Order of two Bloch levels at H in a body-centred cubic lattice with space group I4̄3m

A particle in the infinite continuum has H = −∇² + V, with

V = −2.5 C₁ − 2 C₂
C₁ = cos 2x cos y cos z + cyclic
C₂ = sin 2x sin y sin z + cyclic

Lengths are in units of a/2π and energies of (2πħ/a)²/2m, for a cube of side a. Reciprocal vectors G = (h, j, l) have integer entries with h + j + l even, and |G|² = h² + j² + l².

At Bloch vector k = (1, 0, 0), sector A is even under (x, y, z) → (y, x, z) and (−y, z, −x). Sector B is even under (y, x, z), and odd under (−y, −x, z). Bound their lowest levels, E_A and E_B, and Δ = E_B − E_A. “+ cyclic” adds the two images, under x → y → z → x, of all the terms before it in its sum.

Bounds are rounded outwards (lower ones down, upper ones up), and each term in a sum's upper bound is rounded up. Percentages and bounds on Δ come from the printed numbers.

Term by term V ≥ −(2.5×3 + 2×3) = −13.5, and subdividing the cell proves V ≥ v = −7.51.

Sector A has symmetrized waves of kinetic energy 1, 3, 3, …, of which eight are needed.

function | kinetic energy t | mean square
f₁ = cos x + cos y + cos z | 1 | 3/2
f₂ = cos x cos y cos z | 3 | 1/8
f₃ = sin x sin y sin z | 3 | 1/8
f₄ = cos 2x cos y + cos 2x cos z + cyclic | 5 | 3/2
f₅ = cos 2x cos 2y cos z + cyclic | 9 | 3/8
f₆ = sin 2x sin 2y sin z + cyclic | 9 | 3/8
f₇ = cos 3x cos y cos z + cyclic | 11 | 3/8
f₈ = sin 3x sin y sin z + cyclic | 11 | 3/8

C₁f₁ = (3/2) f₂ + (1/2) f₄ + f₅ + (1/2) f₇
C₂f₁ = (3/2) f₃ + f₆ + (1/2) f₈
Vf₁ = −3.75 f₂ − 3 f₃ − 1.25 f₄ − 2.5 f₅ − 2 f₆ − 1.25 f₇ − f₈

So f₁ has energy θ = 1, and squared couplings (after normalization) w₂ = 3.75²/12 = 1.171875, w₃ = 3²/12 = 0.75, w₄ = 1.25² = 1.5625, w₅ = 2.5²/4 = 1.5625, w₆ = 2²/4 = 1, w₇ = 1.25²/4 = 0.390625 and w₈ = 1²/4 = 0.25. W = V − v is nonnegative with mean 7.51 in f₁, so Cauchy–Schwarz gives W ≥ |Wf₁⟩⟨Wf₁|/⟨f₁, Wf₁⟩ (Aronszajn). This rank-one term lifts the lowest level of −∇² + v from −6.51 to at least E, for any E between that and the next level, −4.51, at which Σ w/(t + v − E) ≤ 7.51²/(E + 6.51) − 7.51. At E = −4.61 the left side is 1.921875/0.1 + 1.5625/2.1 + 2.5625/6.1 + 0.640625/8.1 ≤ 19.219 + 0.745 + 0.421 + 0.080 = 20.465 and the right is at least 22.174, so E_A ≥ −4.61. V averages 0 in f₂, so f₁ + u f₂ has energy (1 − 0.625 u + 0.25 u²)/(1 + (1/12) u²), and u = 1.5 gives E_A ≤ 0.53.

Sector B starts at t = 1, 3, 3, …, of which 15 are needed.

function | t | mean square
g₁ = sin x + sin y | 1 | 1
g₂ = sin(x + y) sin z | 3 | 1/4
g₃ = sin(x + y) cos z | 3 | 1/4
g₄ = sin 2x sin z + sin 2y sin z | 5 | 1/2
g₅ = sin x sin 2z + sin y sin 2z | 5 | 1/2
g₆ = sin(2x + 2y) sin z | 9 | 1/4
g₇ = sin(2x + 2y) cos z | 9 | 1/4
g₈ = sin(2x + y) sin 2z + sin(x + 2y) sin 2z | 9 | 1/2
g₉ = sin(2x + y) cos 2z + sin(x + 2y) cos 2z | 9 | 1/2
g₁₀ = sin(2x − y) sin 2z − sin(x − 2y) sin 2z | 9 | 1/2
g₁₁ = sin(2x − y) cos 2z − sin(x − 2y) cos 2z | 9 | 1/2
g₁₂ = sin(3x + y) sin z + sin(x + 3y) sin z | 11 | 1/2
g₁₃ = sin(3x + y) cos z + sin(x + 3y) cos z | 11 | 1/2
g₁₄ = sin(3x − y) sin z − sin(x − 3y) sin z | 11 | 1/2
g₁₅ = sin(3x − y) cos z − sin(x − 3y) cos z | 11 | 1/2

C₁g₁ = −(1/2) g₃ + (1/2) g₇ + (1/4) g₉ + (1/4) g₁₁ + (1/4) g₁₃ + (1/4) g₁₅
C₂g₁ = (1/2) g₂ + (1/2) g₄ + (1/2) g₅ − (1/2) g₆ − (1/4) g₈ + (1/4) g₁₀ − (1/4) g₁₂ + (1/4) g₁₄
Vg₁ = −g₂ + 1.25 g₃ − g₄ − g₅ + g₆ − 1.25 g₇ + 0.5 g₈ − 0.625 g₉ − 0.5 g₁₀ − 0.625 g₁₁ + 0.5 g₁₂ − 0.625 g₁₃ − 0.5 g₁₄ − 0.625 g₁₅

Here θ = 1, and w₂ = 1²/4 = 0.25, w₃ = 1.25²/4 = 0.390625, w₄ = 1²/2 = 0.5, w₅ = 1²/2 = 0.5, w₆ = 1²/4 = 0.25, w₇ = 1.25²/4 = 0.390625, w₈ = 0.5²/2 = 0.125, w₉ = 0.625²/2 = 0.1953125, w₁₀ = 0.5²/2 = 0.125, w₁₁ = 0.625²/2 = 0.1953125, w₁₂ = 0.5²/2 = 0.125, w₁₃ = 0.625²/2 = 0.1953125, w₁₄ = 0.5²/2 = 0.125 and w₁₅ = 0.625²/2 = 0.1953125. Now W has mean 7.51, and E = −4.55 lies between −6.51 and −4.51. The sum is 0.640625/0.04 + 1/2.04 + 1.28125/6.04 + 0.640625/8.04 ≤ 16.016 + 0.491 + 0.213 + 0.080 = 16.800, against 7.51²/1.96 − 7.51 ≥ 21.265, so E_B ≥ −4.55. V averages 0 in g₃, so g₁ + u g₃ has energy (1 + 0.625 u + 0.75 u²)/(1 + 0.25 u²), and u = −0.57 gives E_B ≤ 0.83.

So far −5.08 ≤ Δ ≤ 5.44, which leaves the order open. Now let P project on a sector's n functions of least kinetic energy, listed above or not. Ritz's upper bound ignores the rest. Schur's lower bound keeps the couplings to them, but lowers V to −7.51 among them. Aronszajn's lowers W = V + 7.51 ≥ 0 to WP(PWP)⁻¹PW, and also bounds the second level, which Temple's inequality needs.

sector | n | Ritz (upper) | Schur | Aronszajn | Temple | (upper − best lower)/splitting | time
A | 1 | 1.00 | −4.92 | −4.61 | no bound | 475% | 5 ms
A | 3 | 0.30 | −3.40 | −2.88 | no bound | 269% | 5 ms
A | 7 | −0.51 | −1.01 | −0.92 | −1.66 | 35% | 6 ms
A | 17 | −0.7356 | −0.7449 | −0.7443 | −0.8057 | 0.74% | 6 ms
A | 38 | −0.742558 | −0.742651 | −0.742649 | −0.743900 | 0.0077% | 9 ms
A | 85 | −0.74263779 | −0.74263783 | −0.74263783 | −0.74263861 | 3.4×10⁻⁶% | 19 ms
B | 1 | 1.00 | −4.65 | −4.55 | no bound | 470% | 4 ms
B | 3 | 0.72 | −2.87 | −2.66 | no bound | 286% | 5 ms
B | 9 | 0.61 | −0.15 | −0.07 | −4.19 | 58% | 5 ms
B | 22 | 0.453 | 0.422 | 0.424 | 0.317 | 2.5% | 7 ms
B | 58 | 0.4404 | 0.4387 | 0.4387 | 0.4232 | 0.14% | 16 ms
B | 145 | 0.4392087 | 0.4391994 | 0.4391995 | 0.4390163 | 0.00078% | 61 ms

Hence 1.18183729 ≤ Δ ≤ 1.18184653, and A is lower. Among all the levels at this k (uncertified), E_A is band 1 and E_B is shared by bands 2 to 4.

First-order perturbation theory gives Δ = 0, missing the splitting. Second order gives 1 − 1.921875/2 − 1.5625/4 − 2.5625/8 − 0.640625/10 ≈ −0.7359 for A, which is provably too high, by about 0.57% of |Δ|. For B it gives 1 − 0.640625/2 − 1/4 − 1.28125/8 − 0.640625/10 ≈ 0.2055, which is provably too low, by about 20% of |Δ|.

Against E_B ≈ 0.439, at n = 9 the Ritz value, 0.601, is 0.162 too high and the Schur bound, −0.149, is 0.588 too low. The omitted part of the state has mean kinetic energy 10.0 and mean potential −0.04 (uncertified), where the bound assumes −7.51. Giving every omitted function the least of their kinetic energies, 9, makes the Schur bound −0.340, which multiplies its error by 1.3. Using the floor −13.5 instead makes the Schur bound −4.791, which multiplies its error by 8.9.